Landau levels with both Rashba and Dresselhaus coupling

An electron in the continuum plane has H = ½π² + 0.4(σ_xπ_y − σ_yπ_x) + ½(σ_xπ_x − σ_yπ_y) − 0.2σ_z, with π = p + (−y, x) for a field B = 2, Pauli matrices σ and ħ = m = e = 1. With n the Landau index, the parity (−1)ⁿσ_z is conserved. Enclose E, the second Landau level of parity −1.

Bounds, including intermediate ones, are rounded outwards (lower ones down, upper ones up). Relative gaps and percentages come from the printed numbers.

The state (n, σ_z) has energy 2(n + ½) − 0.2σ_z. The Rashba term joins (n, ↑) to (n + 1, ↓), with the squared element 2·2·0.4²(n + 1) = 0.64(n + 1). The Dresselhaus term joins (n, ↓) to (n + 1, ↑), with (n + 1). The sector is a chain with energies aᵢ and bonds bᵢ from i to i + 1:
i | n, spin | aᵢ | bᵢ²
0 | 0, ↓ | 1.2 | 1
1 | 1, ↑ | 2.8 | 1.28
2 | 2, ↓ | 5.2 | 3
3 | 3, ↑ | 6.8 | 2.56
4 | 4, ↓ | 9.2 | 5
5 | 5, ↑ | 10.8 | 3.84
6 | 6, ↓ | 13.2 | 7
7 | 7, ↑ | 14.8 | 5.12
8 | 8, ↓ | 17.2 | 9
9 | 9, ↑ | 18.8 | 6.4

Cutting the chain gives upper bounds. For lower bounds, Cauchy–Schwarz trades each bond b of the tail for shifts −w and −b²/w of its two sites. If the tail then stays above ε, there are at most as many levels below ε as negative pivots dᵢ = aᵢ − ε − bᵢ²/dᵢ₊₁.

Keep 4 sites, with w alternating between 0.44 and 0.66 from b₃ on. Site 4 becomes 9.2 − 0.66 − 2.56/0.44 ≥ 2.721, and site 5 becomes 10.8 − 0.44 − 5/0.66 ≥ 2.784. Every two sites these rise by 1.1 and 0.97. At ε = 2.702:
  d₃ = 4.098 − 0.44 ≈ 3.658
  d₂ = 2.498 − 3/3.658 ≈ 1.67788
  d₁ = 0.098 − 1.28/1.67788 ≈ −0.66487
  d₀ = −1.502 + 1/0.66487 ≈ 0.0021
With one negative pivot, E ≥ 2.702. The plain cut at ε = 2.723 has
  d₃ = 4.077
  d₂ = 2.477 − 3/4.077 ≈ 1.74116
  d₁ = 0.077 − 1.28/1.74116 ≈ −0.65814
  d₀ = −1.523 + 1/0.65814 ≈ −0.0036
With two negative pivots, E ≤ 2.723.

Keep 8 sites, with w alternating between 0.37 and 0.58 from b₇ on. Site 8 becomes 17.2 − 0.58 − 5.12/0.37 ≥ 2.78216216, and site 9 becomes 18.8 − 0.37 − 9/0.58 ≥ 2.91275862. Every two sites these rise by 0.54 and 0.55. At ε = 2.70257345:
  d₇ = 12.09742655 − 0.37 ≈ 11.72743
  d₆ = 10.49742655 − 7/11.72743 ≈ 9.900535
  d₅ = 8.09742655 − 3.84/9.900535 ≈ 7.7095687
  d₄ = 6.49742655 − 5/7.7095687 ≈ 5.84888184
  d₃ = 4.09742655 − 2.56/5.84888184 ≈ 3.659736053
  d₂ = 2.49742655 − 3/3.659736053 ≈ 1.677695303
  d₁ = 0.09742655 − 1.28/1.677695303 ≈ −0.665524862
  d₀ = −1.50257345 + 1/0.665524862 ≈ 0.000000018
With one negative pivot, E ≥ 2.70257345. The plain cut at ε = 2.70257369 has
  d₇ = 12.09742631
  d₆ = 10.49742631 − 7/12.0974263 ≈ 9.91879084
  d₅ = 8.09742631 − 3.84/9.91879084 ≈ 7.710282346
  d₄ = 6.49742631 − 5/7.710282346 ≈ 5.8489416274
  d₃ = 4.09742631 − 2.56/5.8489416274 ≈ 3.65974028694
  d₂ = 2.49742631 − 3/3.65974028694 ≈ 1.67769601091
  d₁ = 0.09742631 − 1.28/1.67769601091 ≈ −0.66552477987
  d₀ = −1.50257369 + 1/0.66552477987 ≈ −0.000000036
With two negative pivots, E ≤ 2.70257369.

In exact arithmetic, with gaps relative to the cyclotron energy 2:
sites | first w | lower | upper | relative gap | seconds
2 | 0.8 | 2.67 | 3.29 | 0.31 | 0.04
3 | 0.83 | 2.70 | 2.86 | 0.080 | 0.04
4 | 0.44 | 2.702 | 2.723 | 0.011 | 0.04
5 | 0.65 | 2.7025 | 2.7048 | 0.0012 | 0.04
6 | 0.39 | 2.70257 | 2.70270 | 6.5e-5 | 0.04
8 | 0.37 | 2.70257345 | 2.70257369 | 1.2e-7 | 0.04
10 | 0.36 | 2.70257345547 | 2.70257345570 | 1.2e-10 | 0.03

The eigenstate's weights on sites 0 to 7 are about 0.2206, 0.4980, 0.2265, 0.0507, 0.0038, 3.2e-4, 1.3e-5 and 6.4e-7 (uncertified). They give ⟨σ_z⟩ ≈ 0.098. Second-order perturbation theory from site 1 gives 2.8 + 1/1.6 − 1.28/2.4 ≈ 2.892, which is above the best upper bound by 9.5% of 2.

The first three levels of each parity:
parity | level | lower | upper
+1 | 1 | 0.50776 | 0.50777
+1 | 2 | 2.48904 | 2.48906
+1 | 3 | 4.75451 | 4.75452
−1 | 1 | 0.65331 | 0.65332
−1 | 2 | 2.70257 | 2.70258
−1 | 3 | 4.42747 | 4.42748
The ground level has parity +1, and the first gap lies between 0.14554 and 0.14556, against 0.4 without spin–orbit coupling.